A moment hierarchy for spins 1 on a polyhedron of 16 triangles and 8 quadrilaterals

All 18 sites have spin s = 1. H = Σ J Sᵢ·Sⱼ over 40 bonds:
J = 1 on the path 1–2–…–18, 1–4, 1–5, 2–5, 2–6, 2–8, 3–10, 3–13, 4–16, 4–17, 5–16, 6–8, 6–15, 7–9, 8–10, 9–12, 9–15, 10–12, 11–13, 12–14, 13–17, 14–17, 14–18, 16–18
It has 3.9×10⁸ states and 8 site symmetries. Enclose its ground-state energy E₀.

Bounds are rounded outwards (lower ones down, upper ones up). Gaps and percentages come from the printed bounds.

Luttinger–Tisza. As a matrix, J + diag(μ) ⪰ 0 for μ = 2 on {1,7,11,18}, 3.25 on {2,4,6,9,10,13,14,16}, 4 on {3,15} and 2.5 on {5,8,12,17}. Then H + ½Σ μSᵢ² is a sum of squares, and E₀ ≥ −½Σ μ s(s+1) = −½(4×2×2 + 8×3.25×2 + 2×4×2 + 4×2.5×2) ≥ −52.000. With s² instead, unentangled states have ⟨H⟩ ≥ −26.000.

Or split H into solvable pieces and their symmetry images, and add up the minima. S(A) sums the spins on the sites A:
  0.5 S₃·S(2,4,10,13) ≥ −0.5×1×(4 + 1) = −2.5; likewise S₁₅·S(6,9,14,16)
  0.5 S₂·S(1,3,8) ≥ −0.5×1×(3 + 1) = −2 [8 images]
  0.25 S(1,2,5)² ≥ 0 [8 images]
  0.25 S(2,5,6)² ≥ 0 [8 images]
Pairs in several pieces get their full J: 2×0.5 = 1 on 1–2, 1–5, 2–3, 2–5, 2–6, 2–8 (and pairs equivalent by symmetry). Subtract the squares' s(s+1) terms, 12×2 = 24. So E₀ ≥ −2×2.5 − 8×2 − 24 = −45. Luttinger–Tisza's optimum would make 0.5 S₃·S(2,4,10,13) ≈ −4.0, below its minimum.

Singlets on 1–2, 3–13, 4–17, 5–16, 6–15, 7–8, 9–12, 10–11, 14–18 give E₀ ≤ −9×2 = −18.

Matrix-product states of spin 0 keeping 10, 30, 100 and 300 multiplets (13 s) certify E₀ ≤ −31.505, −32.683, −32.995 and −33.022. From below, minimize ⟨H⟩ over moments that obey ⟨O†O⟩ ≥ 0 for O in a growing span of operators, and two commutator conditions that any ground state meets. Quadratics are Sᵢ·Sⱼ, Sᵢ×Sⱼ and the symmetric traceless tensors SᵢᵃSⱼᵇ (also with i = j). Gaps are relative to the best trial energy, −33.022:
  the identity and the 18 spins, which is Luttinger–Tisza with the best μ (28 moments, <0.1 s): E₀ ≥ −52.000, gap 57%
  + quadratics on the 40 bonds (410 moments, 0.3 s): E₀ ≥ −34.778, gap 5.3%
  + quadratics on 100 pairs within distance 2 (1351 moments, 2 s): E₀ ≥ −34.146, gap 3.4%
  + quadratics on all 153 pairs (1620 moments, 6 s): E₀ ≥ −33.980, gap 2.9%
  + ⟨[H, Sᵢ·Sⱼ×Sₖ]⟩ = 0 (1620 moments, 5 s): E₀ ≥ −33.958, gap 2.8%
  + ⟨[O†, [H, O]]⟩ ≥ 0 (1620 moments, 15 s): E₀ ≥ −33.834, gap 2.5%
So −1.8797 ≤ E₀/18 ≤ −1.8345. Entanglement gains at least −26 + 33.022 = 7.022, and the enclosure's width, 0.812, is 12% of that.

The quadratics gain 18.02 in reaching −33.980. That bound falls to −35.561 (9% of the gain lost) without Sᵢ·Sⱼ, falls to −41.369 (41% of the gain lost) without Sᵢ×Sⱼ and falls to −33.983 (under 1% of the gain lost) without the tensors.

Uncertified mean ⟨Sᵢ·Sⱼ⟩ in the last relaxation (trial state in brackets), for 50 of the 153 pairs:
  distance 1: −1.149 (−1.089) on 8 pairs like 1–2, −0.567 (−0.657) on 4 pairs like 1–5, −1.190 (−1.183) on 8 pairs like 2–3, −0.286 (−0.161) on 8 pairs like 2–5, −0.267 (−0.322) on 4 pairs like 2–6, −1.186 (−1.206) on 8 pairs like 2–8
  distance 2: 0.802 (0.790) on 4 pairs like 1–3
  distance 3: −0.887 (−0.918) on 4 pairs like 1–7
  distance 4: 0.761 (0.792) on 2 pairs like 1–11
The pieces' gap of 36% arises as the trial state's unrounded correlations give 0.5 S₃·S(2,4,10,13) ≈ −2.37 against −2.5, 0.5 S₂·S(1,3,8) ≈ −1.74 against −2, 0.25 S(1,2,5)² ≈ 0.55 against 0 and 0.25 S(2,5,6)² ≈ 0.66 against 0.

With ⟨H⟩ at most the trial energy, quadratics and commutators certify that in any ground state ⟨Sᵢ·Sⱼ⟩, averaged over the 8 pairs like 2–5, is in [−0.885, 0.453], which leaves its sign open. Likewise S(S+1) ≤ 6.5, so the total spin is at most 2.